15 strictly correlated dipoles in an exponential dot

In the continuous plane, 15 dipoles have a density ρ ∝ exp(−2r). Pairs at distance d repel with w = 1/d³. V is the least mean repulsion of any plan, a joint distribution of the 15 positions with density ρ.

Bounds on V are rounded outwards (lower ones down, upper ones up), and percentages come from the printed numbers unless stated otherwise.

A first bound uses only ∫r²ρ = 15·1.5 = 22.5. As Σ_{i<j} d² = 15Σ|r_i|² − |Σr_i|², the mean d² of the 105 pairs is at most (1/7)·22.5 ≈ 3.21, and since w is falling and convex in d², V is at least 105 times w at that d²: V ≥ 18.

Upper bounds. The mean number N(r) within r is 1, 2, … at r = 0.209, 0.317, 0.412, 0.503, 0.594, 0.688, 0.787, 0.894, 1.01, 1.14, 1.30, 1.50, 1.76, 2.20. Cut ρ into 1500 thin annuli of equal weight, deal them into 100 equally likely configurations, optimize each one's angles and rotate it at random. Placing dipoles at N(r) = t, 1 + t, 2 + t, … for 0 < t < 1 gives V ≤ 174.82, the zigzag t, 2 − t, 2 + t, 4 − t, 4 + t, … gives 168.22, and annealing the deal gives 166.08 (6 s).

Lower bounds. Suppose w ≥ g = u(r) + u(r′) + Σ_{l≤L} K_l(r, r′) cos lθ at all radii and mutual angles θ, where each kernel K_l is positive semidefinite. Summed over all pairs and self-pairs, its term is a sum of squared multipole moments, which average at least those of ρ (zero for l > 0). So V ≥ 14∫ρu + ½∬ρρK₀ − ½Σ∫ρK_l(r, r). A semidefinite program finds g in 20 radial splines, and interval arithmetic checks it everywhere, lowering it slightly where needed. Gaps to the best plan are relative to its repulsion:
L | unknowns | V ≥ | gap | time | g at r = r′ = 0.84
0 | 210 | 68.66 | 59% | 4 s | 0.211
1 | 420 | 121.85 | 27% | 8 s | 0.584 + 0.669 cos θ
2 | 630 | 148.03 | 11% | 12 s | 1.091 + 1.525 cos θ + 0.646 cos 2θ
3 | 840 | 160.21 | 3.5% | 12 s | 1.589 + 2.308 cos θ + 1.251 cos 2θ + 0.431 cos 3θ
4 | 1050 | 164.03 | 1.2% | 17 s | 2.057 + 3.100 cos θ + 1.860 cos 2θ + 0.878 cos 3θ + 0.272 cos 4θ
6 | 1470 | 165.05 | 0.62% | 29 s | 2.353 + 3.629 cos θ + 2.247 cos 2θ + 1.211 cos 3θ + 0.486 cos 4θ + 0.154 cos 5θ + 0.005 cos 6θ
8 | 1890 | 165.12 | 0.58% | 48 s | 2.369 + 3.662 cos θ + 2.280 cos 2θ + 1.233 cos 3θ + 0.500 cos 4θ + 0.162 cos 5θ + 0.009 cos 6θ + 0.007 cos 7θ + 0.002 cos 8θ
12 | 2730 | 165.21 | 0.52% | 110 s | 2.377 + 3.670 cos θ + 2.259 cos 2θ + 1.229 cos 3θ + 0.490 cos 4θ + 0.171 cos 5θ + 0.005 cos 6θ + 0.011 cos 7θ + 0.005 cos 8θ + 0.027 cos 9θ + 0.012 cos 10θ + 0.009 cos 11θ
Terms of g under 0.0005 in size are left out.

So 165.21 ≤ V ≤ 166.08. What follows is uncertified. In the best plan, multipole fluctuations account for 4% of the unrounded gap (l = 0), 9% (l = 1), 4% (l = 2), 4% (l = 3), 2% (l = 4), 5% (l = 9) and 3% (l = 10). The rest is any other l, w − g on the plan's pairs, and discretization.

The bound's derivative approximates the Kantorovich potential v = δV/δρ; a trap −v would balance the repulsion. The last three columns are averages over the best plan, for a dipole at r and for the count within r:
r | N(r) | ρ | v − v(3.2) | outward force | distance to nearest neighbour | count's variance
0.086 | 0.20 | 8.0 | 104 | 81 | 0.41 | 0.2
0.16 | 0.62 | 6.9 | 96.1 | 128 | 0.40 | 0.2
0.33 | 2.13 | 4.9 | 70.3 | 150 | 0.42 | 0.5
0.47 | 3.63 | 3.7 | 51.0 | 121 | 0.46 | 0.4
0.61 | 5.17 | 2.8 | 36.3 | 88 | 0.50 | 0.6
0.76 | 6.73 | 2.1 | 25.1 | 62 | 0.55 | 0.6
0.92 | 8.23 | 1.5 | 17.0 | 43 | 0.61 | 0.4
1.1 | 9.68 | 1.1 | 11.1 | 27 | 0.71 | 0.7
1.4 | 11.53 | 0.58 | 5.63 | 13 | 0.89 | 0.5
1.7 | 12.80 | 0.32 | 3.00 | 6.2 | 1.1 | 1.1
2.5 | 14.39 | 0.064 | 0.574 | 1.3 | 1.7 | 0.4
3.2 | 14.82 | 0.016 | 0 | 0.46 | 2.3 | 0.1

How closely the rounded series for g follow w at r = r′ = 0.84 (rounded and not yet lowered, they can slightly exceed it):
θ | w | L = 1 | L = 2 | L = 4 | L = 12
15° | 94.837 | 1.230 | 3.123 | 7.419 | 8.993
30° | 12.164 | 1.163 | 2.735 | 5.536 | 6.288
45° | 3.763 | 1.057 | 2.169 | 3.356 | 3.518
60° | 1.687 | 0.919 | 1.531 | 1.663 | 1.674
75° | 0.935 | 0.757 | 0.926 | 0.764 | 0.926
90° | 0.597 | 0.584 | 0.445 | 0.469 | 0.596
105° | 0.422 | 0.411 | 0.137 | 0.401 | 0.421
120° | 0.325 | 0.250 | 0.006 | 0.319 | 0.325
150° | 0.234 | 0.005 | 0.093 | 0.166 | 0.232
180° | 0.211 | −0.085 | 0.212 | 0.211 | 0.031

Each program's dual is a relaxed pair distribution. In any plan 15 + 2⟨Σ_{i<j} cos lθ⟩ is a mean square, but these distributions need to keep it nonnegative only for l ≤ L:
l | L = 1 | L = 2 | L = 4 | L = 12 | plan
1 | 0.3 | 0.9 | 0.2 | 0.3 | 0.4
2 | −185 | 1.0 | 1.5 | 1.4 | 0.9
3 | 53 | −162 | 1.9 | 2.1 | 1.8
4 | 198 | 71 | 5 | 3 | 6
5 | −44 | 21 | −82 | 10 | 10
6 | −139 | 147 | 88 | 11 | 8